Cutting an 11-site piece of the triangular lattice into fragments: lower bounds in the Hubbard model

The sites, with one orbital each, lie on a triangular grid:

 1   2   3   4   5   6
   7   8   9      10
        11

The 17 nearest-neighbour bonds are 1–2–3–4–5–6, 7–8–9, 1–7, 2–7, 2–8, 3–8, 3–9, 4–9, 5–10, 6–10, 8–11 and 9–11. The Hamiltonian is H = −t Σ hᵢⱼ + U Σ nᵢ↑nᵢ↓, where hᵢⱼ = Σσ (c†ᵢσ cⱼσ + h.c.) hops along a bond. Here t = 1 and U = 6, so energies are in units of t.

We bound E₀, the lowest energy of this finite lattice model with 11 electrons, using interacting pieces of at most six sites.

Bounds are rounded outwards (lower ones down, upper ones up, after a tiny safety margin that can shift even round values), unless marked “about”. Gaps and percentages come from the printed numbers.

From above, the best determinant found gives −4.006 and a Lanczos vector of spin 1/2 over 213,444 determinants gives E₀ ≤ −5.320, with a hopping energy of −10.0. For a lower bound, put xᵢ = nᵢ − 1 and qᵢ = xᵢ²/2. Since Σxᵢ = 0, the on-site terms equal 6Σqᵢ, and any multiple μΣxᵢ can be subtracted. If H is cut into pieces, E₀ is at least the sum of their lowest eigenvalues, each taken over all electron numbers N and spins S (Anderson's bound).

Start with the bonds. Each term is shared equally among those of the 17 pieces that contain it. Here μ = 0. Like pieces share a row.

piece | how many | N, S | energy ≥
−h₁₂ + 3q₁ + (3/2)q₂ | 2 | 2, 0 | −1.1697
−h₁₇ + 3q₁ + 2q₇ | 3 | 2, 0 | −1.1085
−h₂₃ + (3/2)(q₂ + q₃) | 2 | 2, 0 | −1.3861
−h₂₇ + (3/2)q₂ + 2q₇ | 3 | 2, 0 | −1.3081
−h₂₈ + 1.5q₂ + 1.2q₈ | 3 | 2, 0 | −1.4359
−h₄₅ + 2(q₄ + q₅) | 1 | 2, 0 | −1.2361
−h₆,₁₀ + 3(q₆ + q₁₀) | 1 | 2, 0 | −1.0001
−h₇₈ + 2q₇ + 1.2q₈ | 1 | 2, 0 | −1.3541
−h₈,₁₁ + 1.2q₈ + 3q₁₁ | 1 | 2, 0 | −1.2089

So E₀ ≥ −2×1.1697 − 3×1.1085 − 2×1.3861 − 3×1.3081 − 3×1.4359 − 1.2361 − 1.0001 − 1.3541 − 1.2089 = −21.4683. The pieces' ground states disagree: ⟨q₂⟩ is 0.127 in {1, 2} but 0.170 in {2, 8} (the symmetry-averaged trial state has 0.083). Moving a little of a term to the piece where it contributes the higher energy raises the sum.

The next table tunes the shares, then adds a free-electron piece that spans the whole graph (its minimum is −Σ|one-electron levels|), and then lets overlapping pieces trade terms Sᵢ·Sⱼ, xᵢxⱼ and longer hops that cancel in the sum. Each entry has its own tuned μ. A piece that lies inside a larger one is dropped.

pieces | how many | sites in each | equal | tuned | free piece | trades | gap/hopping energy | seconds
bonds | 17 | 2 | −21.47 | −21.30 | −12.99 | −12.99 | 77% | 2.6
stars (a site and its neighbours) | 6 | 4–6 | −7.06 | −6.11 | −6.11 | −5.95 | 6.3% | 8.0
connected triples | 27 | 3 | −12.23 | −8.38 | −8.35 | −8.11 | 28% | 6.8
connected sets of four | 42 | 4 | −12.06 | −6.82 | −6.82 | −6.56 | 12% | 50

For the stars, the three steps remove 55%, 0% and 9% of the equal shares' gap. Without the free piece, the tuned bonds do worse than simply dropping U, which gives about −15.65.

Here is a whole certificate on the stars, with the shares from the column “tuned” rounded. Here μ = 0.6. A piece's slack is its mean in the trial state less its bound.

piece | copies | N, S | energy ≥ | slack
−(h₁₂ + h₁₇) − 0.53h₂₃ − 0.98h₂₇ − 0.67h₂₈ − 0.31h₃₈ − 0.77h₇₈ + 6q₁ + 4.72q₂ + 0.92q₃ + 5.86q₇ + 1.32q₈ − 0.6x₁ − 0.43x₂ − 0.16x₃ − 0.64x₇ − 0.37x₈ | 1 | 5, 1/2 | −1.811 | 0.163
−0.26h₂₃ − 0.03h₂₈ − 0.29h₃₄ − 0.12h₃₈ − 0.27h₃₉ − 0.13h₄₉ − 0.07h₈₉ + 0.47q₂ + 2.52q₃ + 0.56q₄ + 0.7q₉ + 0.02x₂ − 0.02x₃ − 0.07x₄ − 0.05x₉ | 1 | 4, 1 | −0.429 | 0.110
−0.21h₂₃ − 0.02h₂₇ − 0.3h₂₈ − 0.44h₃₈ − 0.27h₃₉ − 0.23h₇₈ − 0.66h₈₉ − 0.76h₈,₁₁ − 0.62h₉,₁₁ + 0.81q₂ + 1.35q₃ + 0.14q₇ + 4.08q₈ + 2.02q₉ + 4.11q₁₁ − 0.19x₂ − 0.15x₃ + 0.04x₇ − 0.2x₈ − 0.26x₉ − 0.5x₁₁ | 1 | 6, 0 | −1.156 | 0.166
−0.65h₃₄ − 0.25h₃₉ − 0.71h₄₅ − 0.7h₄₉ + 0.75q₃ + 5.25q₄ + 1.94q₅ + 0.99q₉ − 0.29(x₃ + x₅) − 0.6x₄ − 0.3x₉ | 1 | 4, 0 | −1.088 | 0.210
−0.06h₃₄ − 0.13h₃₈ − 0.21h₃₉ − 0.17h₄₉ − 0.27h₈₉ − 0.24h₈,₁₁ − 0.38h₉,₁₁ + 0.46q₃ + 0.23q₄ + 0.6q₈ + 2.29q₉ + 1.89q₁₁ + 0.02x₃ + 0.05x₄ − 0.03x₈ + 0.01x₉ − 0.1x₁₁ | 1 | 5, 1/2 | −0.490 | 0.086
−0.29h₄₅ − (h₅₆ + h₅,₁₀ + h₆,₁₀) − 0.04q₄ + 4.06q₅ + 6(q₆ + q₁₀) + 0.02x₄ − 0.31x₅ − 0.6(x₆ + x₁₀) | 1 | 4, 0 | −1.148 | 0.066

So E₀ ≥ −1.811 − 0.429 − 1.156 − 1.088 − 0.490 − 1.148 = −6.122. The slacks add up to 0.801, which is this certificate's gap up to rounding, and 26% of that lies in the piece on {3, 4, 5, 9}. The best entry in the table of all the cuts gives −5.95 ≤ E₀ ≤ −5.320.